Ising model on the edge-centred cubic lattice, with J₁, J₂, J₃′ and J₃″

The infinite edge-centred cubic lattice consists of the integer points (x, y, z) with no odd coordinate (type A) or one (type B), with metric R² = x² + y² + z². Each site has a spin σ = ±1, and H = Σ J σᵢσⱼ, counting each pair once, with couplings labelled by symmetry class.

class | R² | example | pairs per site
1 | 1 | (0,0,0) to (1,0,0), A–B | 3/2
2 | 2 | (1,0,0) to (0,1,0), B–B | 3
3′ | 4 | (0,0,0) to (2,0,0), A–A | 3/4
3″ | 4 | (−1,0,0) to (1,0,0), B–B, a site at its midpoint | 3/4

Bound the ground-state energy per site, E₀, for (J₁, J₂, J₃′, J₃″) = (5, 1, 1, 3), (5, 3, 4, 2), (−4, 1, 1, 1) and (−3, 1, −1, 1).

With spatial averages C = ⟨σᵢσⱼ⟩, the energy per site is E = (3/2)J₁C₁ + 3J₂C₂ + (3/4)J₃′C₃′ + (3/4)J₃″C₃″. An inequality that holds in every state of a small cluster can be averaged over all the cluster's symmetry images. That makes it a linear constraint on these moments in any configuration, periodic or not. Below, a, b, c, … are the values on a cluster's sites, in order, and brackets give the classes of their pairs. Each step adds a constraint that the last optimum violates, and minimizes E again. The steps were picked from a wider search, with the final certificate known.

For (5, 1, 1, 3), E = (15/2)C₁ + 3C₂ + (3/4)C₃′ + (9/4)C₃″. Term by term, E ≥ −27/2 at the moments (C₁, C₂, C₃′, C₃″) = (−1, −1, −1, −1).
On the right triangle a (0,0,0), b (1,0,0), c (0,1,0) [ab, ac in class 1; bc in 2], ⟨(a+b+c)²⟩ = 3 + 4C₁ + 2C₂ ≥ 1, as the sum is odd, so L₁ = 1 + 2C₁ + C₂ ≥ 0. It was −2 at the last optimum; now linear programming gives E ≥ −15/2 at (−1, 1, −1, −1).
On the straight row a (−1,0,0), b (0,0,0), c (1,0,0) [ab, bc in 1; ac in 3″], (a+b+c)² ≥ 1 gives L₂ = 1 + 2C₁ + C₃″ ≥ 0. It was −2; now E ≥ −6 at (0, −1, −1, −1).
On (1,0,0), (0,1,0), (0,0,1) [all pairs in class 2], (a+b+c)² ≥ 1 gives L₃ = 1 + 3C₂ ≥ 0. It was −2; now E ≥ −5 at (−1/3, −1/3, −1, −1/3).
On (0,0,0), (1,0,0), (2,0,0) [ab, bc in 1; ac in 3′], (a+b+c)² ≥ 1 gives L₄ = 1 + 2C₁ + C₃′ ≥ 0. It was −2/3; now E ≥ −9/2 at (−1/3, −1/3, −1/3, −1/3).
On the centred square a (0,−1,0), b (−1,0,0), c (0,0,0), d (1,0,0), e (0,1,0) [ac, bc, cd, ce in 1; ab, ad, be, de in 2; ae, bd in 3″], ⟨(a+b+c+d+e)²⟩ = 5 + 8C₁ + 8C₂ + 4C₃″ ≥ 1, so L₅ = 1 + 2C₁ + 2C₂ + C₃″ ≥ 0. It was −2/3; now E ≥ −15/4 at (−1/2, 0, 0, 0).
On a (0,−1,0), b (−1,0,0), c (0,0,0), d (1,0,0), e (0,1,0), f (0,0,1) [ac, bc, cd, ce, cf in 1; ab, ad, af, be, bf, de, df, ef in 2; ae, bd in 3″], ⟨(a+b+2c+d+e+f)²⟩ = 9 + 20C₁ + 16C₂ + 4C₃″ ≥ 1, so L₆ = 2 + 5C₁ + 4C₂ + C₃″ ≥ 0. It was −1/2; now E ≥ −7/2 at (−1/3, 0, −1/3, −1/3).
The certificate is E + 7/2 = (5/4)L₂ + (3/4)L₄ + (1/2)L₅ + (1/2)L₆, in which no term is negative. From above, a search of periodic cells suggests σ = −1 only where 2x + y − z ≡ 0, 3 mod 4 (8-site cell). Per cell 8 of 12, 12 of 24, 4 of 6 and 4 of 6 pairs are antiparallel, which matches the optimum, so E₀ = −7/2.
Relative to the ordering energy (a uniformly random configuration’s energy minus this one’s), 7/2, the gap went 286%, 114%, 71%, 43%, 29%, 7.1%, 0, and dropping one constraint reopens it to 71% (L₂), 20% (L₄), 7.1% (L₅) or 7.1% (L₆). For general couplings the multipliers are (2J₁ − 6J₂ − 2J₃′ + J₃″)/4 on L₂, 3J₃′/4 on L₄, (3J₂ + 2J₃′ + 2J₃″ − 2J₁)/2 on L₅ and (J₁ − J₃′ − J₃″)/2 on L₆. Varying J₂ alone, the proof holds for 2/3 ≤ J₂ ≤ 11/6.

For (5, 3, 4, 2), E = (15/2)C₁ + 9C₂ + 3C₃′ + (3/2)C₃″. With L₁ to L₆, E ≥ −13/2 at (0, −1/3, −1, −1/3).
On a (0,−1,0), b (−1,0,0), c (1,0,0), d (0,1,0), e (0,0,1) [ab, ac, ae, bd, be, cd, ce, de in 2; ad, bc in 3″], ⟨(a+b+c+d+e)²⟩ = 5 + 16C₂ + 4C₃″ ≥ 1, so L₇ = 1 + 4C₂ + C₃″ ≥ 0. It was −2/3; now E ≥ −29/5 at (−1/5, −1/3, −3/5, 1/3).
On a (−1,0,0), b (0,0,0), c (1,0,0), d (0,1,0), e (0,0,1) [ab, bc, bd, be in 1; ad, ae, cd, ce, de in 2; ac in 3″], ⟨(a+b+c+d+e)²⟩ = 5 + 8C₁ + 10C₂ + 2C₃″ ≥ 1, so L₈ = 2 + 4C₁ + 5C₂ + C₃″ ≥ 0. It was −2/15; now E ≥ −23/4 at (−1/6, −1/3, −2/3, 1/3).
On the centred octahedron a (0,0,−1), b (0,−1,0), c (−1,0,0), d (0,0,0), e (1,0,0), f (0,1,0), g (0,0,1) [ad, bd, cd, de, df, dg in 1; ab, ac, ae, af, bc, be, bg, cf, cg, ef, eg, fg in 2; ag, bf, ce in 3″], ⟨(a+b+c+d+e+f+g)²⟩ = 7 + 12C₁ + 24C₂ + 6C₃″ ≥ 1, so L₉ = 1 + 2C₁ + 4C₂ + C₃″ ≥ 0. It was −1/3; now E ≥ −11/2 at (0, −1/3, −1, 1/3).
The certificate is E + 11/2 = L₃ + (9/4)L₄ + (3/2)L₉ + (3/4)(1 + C₃′). Take σ = −1 only at (0,0,0), (1,0,0), (1,0,2), (0,0,3), with periods (2,2,0), (2,0,2), (0,2,2) (8-site cell). Per cell 6 of 12, 16 of 24, 6 of 6 and 2 of 6 pairs are antiparallel, which matches the optimum, so E₀ = −11/2.
Relative to the ordering energy, 11/2, the gap went 18%, 5.5%, 4.5%, 0, and dropping one constraint reopens it to 9.1% (L₃), 27% (L₄) or 4.5% (L₉). The simpler choice of σ = −1 only where y + z ≡ 0 mod 2 (4-site cell) has moments (−1/3, −1/3, 1, 1), so the certificate's nonzero terms are L₄ = 4/3 and 1 + C₃′ = 2, and it lies (9/4)·(4/3) + (3/4)·2 = 9/2 above the lower bound.

For (−4, 1, 1, 1), E = −6C₁ + 3C₂ + (3/4)C₃′ + (3/4)C₃″. With L₁ to L₉, E ≥ −15/2 at (1, −1/3, −1, 1/3).
On the sites of L₁, (b+c−a)² ≥ 1 gives L₁₀ = 1 − 2C₁ + C₂ ≥ 0. It was −4/3; now E ≥ −9/2 at (1, 1, −1, −1).
On the sites of L₄, (a−b+c)² ≥ 1 gives L₁₁ = 1 − 2C₁ + C₃′ ≥ 0. It was −2; now E ≥ −15/4 at (1/2, 0, 0, −1).
On the sites of L₂, (a−b+c)² ≥ 1 gives L₁₂ = 1 − 2C₁ + C₃″ ≥ 0. It was −1; now E ≥ −33/10 at (2/5, −1/5, −1/5, −1/5).
On the sites of L₅, ⟨(a+b−c+d+e)²⟩ = 5 − 8C₁ + 8C₂ + 4C₃″ ≥ 1, so L₁₃ = 1 − 2C₁ + 2C₂ + C₃″ ≥ 0. It was −2/5; now E ≥ −3 at (1/2, 0, 0, 0).
On the sites of L₆, ⟨(a+b−2c+d+e+f)²⟩ = 9 − 20C₁ + 16C₂ + 4C₃″ ≥ 1, so L₁₄ = 2 − 5C₁ + 4C₂ + C₃″ ≥ 0. It was −1/2; now E ≥ −27/10 at (3/5, 1/5, 1/5, 1/5).
On the sites of L₉, ⟨(a+b+c−3d+e+f+g)²⟩ = 15 − 36C₁ + 24C₂ + 6C₃″ ≥ 1, so L₁₅ = 7 − 18C₁ + 12C₂ + 3C₃″ ≥ 0. It was −4/5; now E ≥ −5/2 at (2/3, 1/3, 1/3, 1/3).
The certificate is E + 5/2 = (3/4)L₁₁ + (1/4)L₁₅. Take σ = −1 only at (0,0,0), (1,0,0), (0,1,0), (0,1,2), with periods (2,0,0), (0,2,2), (0,2,−2) (8-site cell). Per cell 4 of 12, 16 of 24, 4 of 6 and 0 of 6 pairs are antiparallel, and the moments are (1/3, −1/3, −1/3, 1), so E₀ = −5/2.
Relative to the ordering energy, 5/2, the gap went 200%, 80%, 50%, 32%, 20%, 8.0%, 0, and dropping one constraint reopens it to 40% (L₁₁) or 8.0% (L₁₅). The simpler choice of σ = +1 everywhere has moments (1, 1, 1, 1), so the certificate's nonzero term is L₁₅ = 4, and it lies (1/4)·4 = 1 above the lower bound.

For (−3, 1, −1, 1), E = −(9/2)C₁ + 3C₂ − (3/4)C₃′ + (3/4)C₃″. With L₁ to L₁₅, E ≥ −5/2 at (2/3, 1/3, 1, 1/3).
The certificate is E + 5/2 = (1/4)L₁₅ + (3/4)(1 − C₃′). Take σ = +1 only where z ≡ 1 mod 2 (4-site cell). Per cell 2 of 6, 8 of 12, 0 of 3 and 0 of 3 pairs are antiparallel, and the moments are (1/3, −1/3, 1, 1), so E₀ = −5/2.
Relative to the ordering energy, 5/2, dropping one constraint reopens the gap to 8.0% (L₁₅).

The searches whose results were kept took 0.4 s.